Sturmian bounds for LiH₆⁸⁺ as a piece of the face-centred cubic lattice

Nuclei 1–7, of charges 1, 1, 1, 3, 1, 1, 1, are fixed at (0,1,1), (1,1,0), (2,0,0), (2,1,1), (2,2,0), (3,1,0) and (4,1,1), in units of 1.2/√2. An electron in ℝ³, at distances r₁, …, r₇ from them, has H = −½Δ − 1/r₁ − 1/r₂ − 1/r₃ − 3/r₄ − 1/r₅ − 1/r₆ − 1/r₇ in atomic units. We enclose its ground energy E.

Bounds are rounded outwards (lower ones down, upper ones up), and the ratios Mv/v up for E's lower bound and down for its upper one. Gaps and percentages of −E come from the printed bounds.

The point group C₂v makes the sites within {1,7}, {2,6} and {3,5} equivalent. The table gives the distances Rᵢⱼ, the potential of the other charges Zⱼ, and ⟨H⟩ (rounded up) in each nucleus's own 1s orbital. Distances, overlaps and matrices are shown rounded, but used unrounded.
site | to 1 | to 2 | to 3 | to 4 | to 5 | to 6 | to 7 | Σ Zⱼ/Rᵢⱼ | 1s energy
1 | 0 | 1.2 | 2.08 | 1.70 | 2.08 | 2.68 | 3.39 | 4.23 | −4.35
2 | 1.2 | 0 | 1.2 | 1.2 | 1.2 | 1.70 | 2.68 | 5.96 | −5.40
3 | 2.08 | 1.2 | 0 | 1.2 | 1.70 | 1.2 | 2.08 | 5.72 | −5.28
4 | 1.70 | 1.2 | 1.2 | 0 | 1.2 | 1.2 | 1.70 | 4.51 | −9.00
Site 4 gives E ≤ −9.00, and merging all 9 units of charge gives E ≥ −40.5.

In the inner product of −½Δ + k²/2, k/rᵢ = Σₙ Pᵢₙ/n, where Pᵢₙ projects on the n² Sturmians of shell n about site i (hydrogen orbitals, all with exponent k). So H ≥ −k²/2 exactly when K = Σ ZᵢPᵢₙ/n is at most k (Birman–Schwinger). Past shell N, replacing 1/n by 1/(N+1) raises K and gives a lower bound on E, while replacing it by 0 gives an upper bound. As Σₙ Pᵢₙ = 1, either leaves a finite matrix.

For N = 1, K ≤ 4.5 + ½Σ ZᵢPᵢ₁, and that sum's nonzero eigenvalues are those of Mᵢⱼ = S(Rᵢⱼ)Zⱼ, with the overlap S(R) = (1+kR)e^(−kR). For a positive v, the top one lies between the least and greatest (Mv)ᵢ/vᵢ (Collatz–Wielandt). At k = 6.1, S(1.2) = 0.0055 and the rest are under 0.0005. With v = 1 the greatest ratio is 3.023. So K ≤ 4.5 + 3.023/2 ≤ 6.1, and E ≥ −18.605.
For the upper bound, K ≥ Σ ZᵢPᵢ₁. At k = 3.05, S(1.2) = 0.120, S(1.70) = 0.035, S(2.08) = 0.013, S(2.68) = 0.0026 and the rest are under 0.0005. Here are M, with its columns summed over equivalent sites, and a v:
M | 1,7 | 2,6 | 3,5 | 4 | v | Mv/v
1 | 1.000 | 0.122 | 0.026 | 0.105 | 0 | –
2 | 0.122 | 1.035 | 0.240 | 0.360 | 1 | 3.073
3 | 0.026 | 0.240 | 1.035 | 0.360 | 1 | 3.073
4 | 0.070 | 0.240 | 0.240 | 3 | 5 | 3.095
So K reaches 3.073 ≥ 3.05, and E ≤ −4.65125.

More shells, with k tuned, give these bounds in interval arithmetic. Only functions invariant under C₂v are needed, as the ground state is positive.
N | functions | tail 9/(N+1) | lower | upper | gap/(−E) | time
1 | 4 | 9/2 | −18.1 | −4.7 | 148% | 40 ms
2 | 15 | 3 | −12.6 | −5.9 | 74% | 30 ms
3 | 37 | 9/4 | −10.5 | −7.2 | 36% | 40 ms
4 | 73 | 9/5 | −9.71 | −8.13 | 17% | 60 ms
6 | 202 | 9/7 | −9.30 | −8.82 | 5.3% | 0.1 s
8 | 430 | 1 | −9.19 | −8.97 | 2.4% | 0.3 s
12 | 1295 | 9/13 | −9.132 | −9.055 | 0.85% | 2.8 s
14 | 1988 | 3/5 | −9.122 | −9.070 | 0.57% | 6.9 s
From N = 8 to 14 the gap falls like N^−2.6. The upper bound passes site 4's −9.00 by N = 12. An uncertified Ritz calculation in 346 Gaussians gives −9.101.

A cut only misprices the weight beyond it. Here, uncertified, are the N = 14 trial state's weights ⟨Pᵢₙ⟩ in percent, the Gaussians' ⟨1/rᵢ⟩ = −∂E/∂Zᵢ, and the same derivative of the N = 2 lower bound.
site | n=1 | 2 | 3 | 4 | 5 | 6 | 7 | n>7 | ⟨1/rᵢ⟩ | at N=2
1 | 0.1 | 0.8 | 5.9 | 19.5 | 28.9 | 17.8 | 7.4 | 19.6 | 0.588 | 1.65
2 | 1.8 | 10.5 | 28.6 | 30.0 | 11.0 | 5.4 | 3.0 | 9.7 | 0.886 | 1.66
3 | 1.6 | 10.3 | 28.9 | 30.4 | 10.6 | 5.4 | 3.1 | 9.7 | 0.882 | 1.66
4 | 84.4 | 13.7 | 1.7 | 0.2 | <0.1 | <0.1 | <0.1 | <0.1 | 2.91 | 4.94
So ⟨−½Δ⟩ ≈ −9.101 + 2×0.588 + 2×0.886 + 2×0.882 + 3×2.91 ≈ 4.3. Cutting only some sites from 8 shells to 2 drops the lower bound from −9.189 to −10.28 for {1,7} (12% of −E), −9.848 for {2,6} (7.3%), −9.848 for {3,5} (7.3%) and −9.192 for {4} (0.033%).

Taking one nucleus away, with the others fixed, releases its repulsion less the rise in E:
removed | N | new E | repulsion lost | net energy released
1 | 9 | [−8.57, −8.44] | [4.230, 4.231] | [3.54, 3.74]
2 | 9 | [−8.30, −8.14] | [5.961, 5.962] | [4.97, 5.20]
3 | 9 | [−8.30, −8.14] | [5.718, 5.719] | [4.73, 4.95]
4 | 12 | [−4.1266, −4.1223] | [13.535, 13.536] | [8.535, 8.593]
Losing nucleus 4 provably releases most among these.